The hyperfine ground state of a colour centre with 11 nuclei

A spin 3/2, S₁, has H = Σ A S₁·I (model values, MHz) with 1 × ¹³C (I = 1/2, A = 30), 3 × ¹³C (I = 1/2, A = 12), 6 × ¹³C (I = 1/2, A = 3) and 1 × ²⁹Si (I = 1/2, A = −40). Bound the lowest energy E₀.

Bounds are rounded outwards (lower ones down, upper ones up), term by term in the sums for δ. Errors come from the printed bounds.

E₀ is at least the sum of the minima of H's parts, and for spins a ≤ b a dot product lies between −a(b+1) and ab. Nucleus by nucleus, E₀ ≥ −30×(1/2)×(3/2 + 1) − 3×12×(1/2)×(3/2 + 1) − 6×3×(1/2)×(3/2 + 1) − 40×(3/2)×(1/2) = −135.

Call the groups' total spins S₂ to S₅. A star of bonds has no sign problem, so by Perron–Frobenius the ground state has each at its largest size, K = 1/2 for S₂, 3×1/2 = 3/2 for S₃, 6×1/2 = 3 for S₄ and 1/2 for S₅. Lieb–Mattis gives its total spin, S = |1/2 + 3/2 + 3 − 1/2 − 3/2| = 3. The collinear state gives E₀ ≤ −(3/2)×(30×1/2 + 12×3/2 + 3×3 + 40×1/2) = −93, and group by group E₀ ≥ −30×(1/2)×(3/2 + 1) − 12×(3/2)×(3/2 + 1) − 3×(3/2)×(3 + 1) − 40×(3/2)×(1/2) = −130.5.

Slice the couplings into nested layers, each with one coupling to a sum of spins S(…):
  18 S₁·S₂ ≥ −18×(1/2)×(3/2 + 1) = −22.5
  9 S₁·S(2,3) ≥ −9×(3/2)×(2 + 1) = −40.5
  3 S₁·S(2,3,4) ≥ −3×(3/2)×(5 + 1) = −27
  −40 S₁·S₅ ≥ −40×(3/2)×(1/2) = −30
So E₀ ≥ −120.

The negative couplings give at least −30, and the positive ones can be treated better. Split S₁ into 3 spins 1/2, and minimize each alone. For spin 1/2 and A > 0 the ground state has every group up and the central spin down, mixed with single flip-flops. Its energy is −ΣAK/2 − δ, where the secular equation reads δ = Σ A²K/(2ΣAK + 2δ − A). Here 2ΣAK = 84 and A²K = 30²×1/2 = 450, 12²×3/2 = 216, 3²×3 = 27. The right side falls with δ, so upper and lower bounds alternate, starting from half the largest A:
  δ ≤ 15 gives δ ≥ 450/84 + 216/102 + 27/111 ≥ 5.357 + 2.117 + 0.243 = 7.717
  δ ≥ 7.717 gives δ ≤ 450/69.434 + 216/87.434 + 27/96.434 ≤ 6.481 + 2.471 + 0.28 = 9.232
  δ ≤ 9.232 gives δ ≥ 450/72.464 + 216/90.464 + 27/99.464 ≥ 6.2099 + 2.3876 + 0.2714 = 8.8689
  δ ≥ 8.8689 gives δ ≤ 450/71.7378 + 216/89.7378 + 27/98.7378 ≤ 6.2729 + 2.4071 + 0.2735 = 8.9535
So E₀ ≥ −30 − 3×(84/4 + 8.9535) = −119.8605.

From above, couple spins of sizes a and b to c (a ⊗ b → c), step by step. In a coupled state Sᵢ acts as gᵢS(X) (projection theorem), with g = 1 at first. Joining X to Y adds the energy G times the product S(X)·S(Y), where G = Σ A gᵢgⱼ over the bonds between them:
  Align S(1,5) to 2: g = 1/4 for spin 1/2 and 3/4 for spin 3/2, inner bonds −40×0.75 = −30.
  Align S(3,4) to 9/2: g = 1/3 for spin 3/2 and 2/3 for spin 3.
  S(1,5) with S₂, 2 ⊗ 1/2 → 3/2: product (3.75 − 6 − 0.75)/2 = −1.5, G = 30×(3/4) = 22.5, energy −33.75; g scales by (6 − 1.5)/3.75 = 6/5 and −1/5.
  S(1,2,5) with S(3,4), 3/2 ⊗ 9/2 → 3: product (12 − 3.75 − 24.75)/2 = −8.25, G = 12×(1/3)×(9/10) + 3×(2/3)×(9/10) = 5.4, energy −44.55.
So E₀ ≤ −30 − 33.75 − 44.55 = −108.3, with S = 3.

Diagonalizing 39 states certifies −112.78 ≤ E₀ ≤ −112.77 MHz. Measured from the upper end, and relative to the 19.77 that it gains below the collinear state, the errors are 112% for nuclei, 90% for groups, 37% for layers, 36% for δ and 23% for the coupled state. At total Sᶻ = 3, ⟨Sᶻ⟩ ≈ −0.927 for S₁, 0.279 for S₂, 1.086 for S₃, 2.893 for S₄ and −0.332 for S₅, which add up to it apart from rounding.